Hydrogen in a hard sphere with a trigonal field and a magnetic field

In atomic units and without spin, H = ½(p + A)² − 1/r + 0.003(x³ − 3xy²), with A = 0.1(−y, x, 0), in the continuum ball r < 6, with ψ = 0 at its wall. Enclose E, the lowest level with L_z ≡ 0 mod 3 and even parity in z. Levels are counted within that sector.

Bounds are rounded outwards (lower ones and floors down, upper ones up). Gaps come from the printed numbers.

Split off U = 0.003(x³ − 3xy²) + 0.005(x² + y²), which is at least −0.648 in the ball. The rest, including 0.1L_z, separates, and local energies bound its first levels:
level | orbital (m) | at least | with U = −0.648
1 | 1s | −0.4993 | −1.1473
2 | 2s | 0.0127 | −0.6353
3 | 4f (−3) | 0.1215 | −0.5265
4 | 3d (0) | 0.1803 | −0.4677
5 | 3s | 0.6317 | −0.0163
6 | 6h (−3) | 0.6829 | 0.0349
7 | 5g (0) | 0.6875 | 0.0395
8 | 7i (−6) | 0.7092 | 0.0612
9 | 4f (3) | 0.7215 | 0.0735
10 | 4d (0) | 0.8020 | 0.1540

Try f = (6 − r)Y(0, 0), where Y(ℓ, m) are normalized spherical harmonics with Condon–Shortley signs.
  (x³ − 3xy²)Y(0, 0) = r³[−(2√35/35)Y(3, 3) + (2√35/35)Y(3, −3)], and ⟨r³⟩ = 270/7.
  (x² + y²)Y(0, 0) = r²[(2/3)Y(0, 0) − (2√5/15)Y(2, 0)], and ⟨r²⟩ = 72/7.
With ⟨½p²⟩ = 5/36 and ⟨1/r⟩ = 5/12, E ≤ 5/36 − 5/12 + 6/175 ≤ −0.2434, and the variance is 0.1006. Temple's bound E ≥ ⟨H⟩ − variance/(ρ − ⟨H⟩) needs a floor ρ under level 2 but above ⟨H⟩, and −0.6353 is too low.

To raise it, replace U by sU − 0.648(1 − s), so that every level rises with s. A floor ρ for one level then stays valid at larger s. There, each negative root of (H − ρ)v = μ(H − ρ)²v in a basis gives a floor ρ + 1/μ for one of the levels below (Lehmann). With 190 polynomials, and each s chosen beforehand from their Ritz values:
s | floor used | new floors, from level 1 | seconds, given the matrices
0.1 | 0.1540 for level 10 | −1.0816, −0.5667, −0.4547, −0.3991, 0.0524, 0.1009, 0.1131, 0.1359, 0.1459 | 0.01
0.15 | 0.1009 for level 6 | −1.0487, −0.5327, −0.4191, −0.3645, 0.0865 | 0.01
0.75 | 0.0865 for level 5 | −0.6545, −0.1356, −0.0113, 0.0654 | 0.01
0.85 | 0.0654 for level 4 | −0.5888, −0.0710, 0.0544 | 0.01
1 | 0.0544 for level 3 | −0.4904, 0.0251 | 0.01
With ρ = 0.0251 as the floor for level 2, the single function f gives about −0.24349 − 0.1006/0.2686, so E ≥ −0.62. Three orthogonal functions, each normalized, do better:
function | row of H | row of H² | coefficient
(6 − r)Y(0, 0) | −0.243, 0.243, 0.054 | 0.1599, −0.1025, 0.0206 | 10
(6 − r)(r − 3)Y(0, 0) | 0.243, 0.040, 0.071 | −0.1025, 0.3376, 0.0784 | −1
r³(6 − r)Y(3, −3) | 0.054, 0.071, 0.327 | 0.0206, 0.0784, 0.4815 | −1
That mixture has ⟨H⟩ ≈ −29.731/102 ≈ −0.2915, ⟨H²⟩ ≈ 18.6039/102 ≈ 0.18239 and variance 0.09742, so −0.60 ≤ E ≤ −0.29.

Lehmann's lower bound is Temple's for the best mixture. Here it and Ritz's upper bound use polynomials in r, x, y and z that vanish at the wall, and Δ ≈ 0.516 is the distance to level 2.
degree | functions | Lehmann from 0.0251 | Ritz | gap/Δ | seconds, given the matrices
1 | 1 | −0.62 | −0.24 | 0.74 | 0.003
2 | 2 | −0.61 | −0.38 | 0.45 | 0.003
3 | 4 | −0.60 | −0.46 | 0.27 | 0.003
4 | 8 | −0.546 | −0.485 | 0.12 | 0.003
5 | 13 | −0.4973 | −0.4899 | 0.014 | 0.003
7 | 30 | −0.490363 | −0.490326 | 7.2e-5 | 0.004
9 | 57 | −0.49032865 | −0.49032851 | 2.7e-7 | 0.005
The first floor, −0.6353, is below E itself.

The best function has ⟨x³ − 3xy²⟩ ≈ −0.277 (f has 0) and ⟨x² + y²⟩ ≈ 1.84 (f has 6.86), and its largest weights are 0.99945 on Y(0, 0), 3.9e-4 on Y(3, −3), 1.1e-4 on Y(3, 3), 4.7e-5 on Y(2, 0) and 2.2e-6 on Y(6, −6) (uncertified).

Scaling the applied fields:
factor | steps in s | level 2's floor before | after | lower | upper
0.1 | 1 | −0.0521 | 0.0129 | −0.499186 | −0.499185
0.3 | 1 | −0.1817 | −0.0243 | −0.498455 | −0.498454
0.7 | 3 | −0.4409 | 0.0218 | −0.494841 | −0.494840
1 | 5 | −0.6353 | 0.0251 | −0.490329 | −0.490328
1.3 | 6 | −0.8297 | 0.0165 | −0.484381 | −0.484380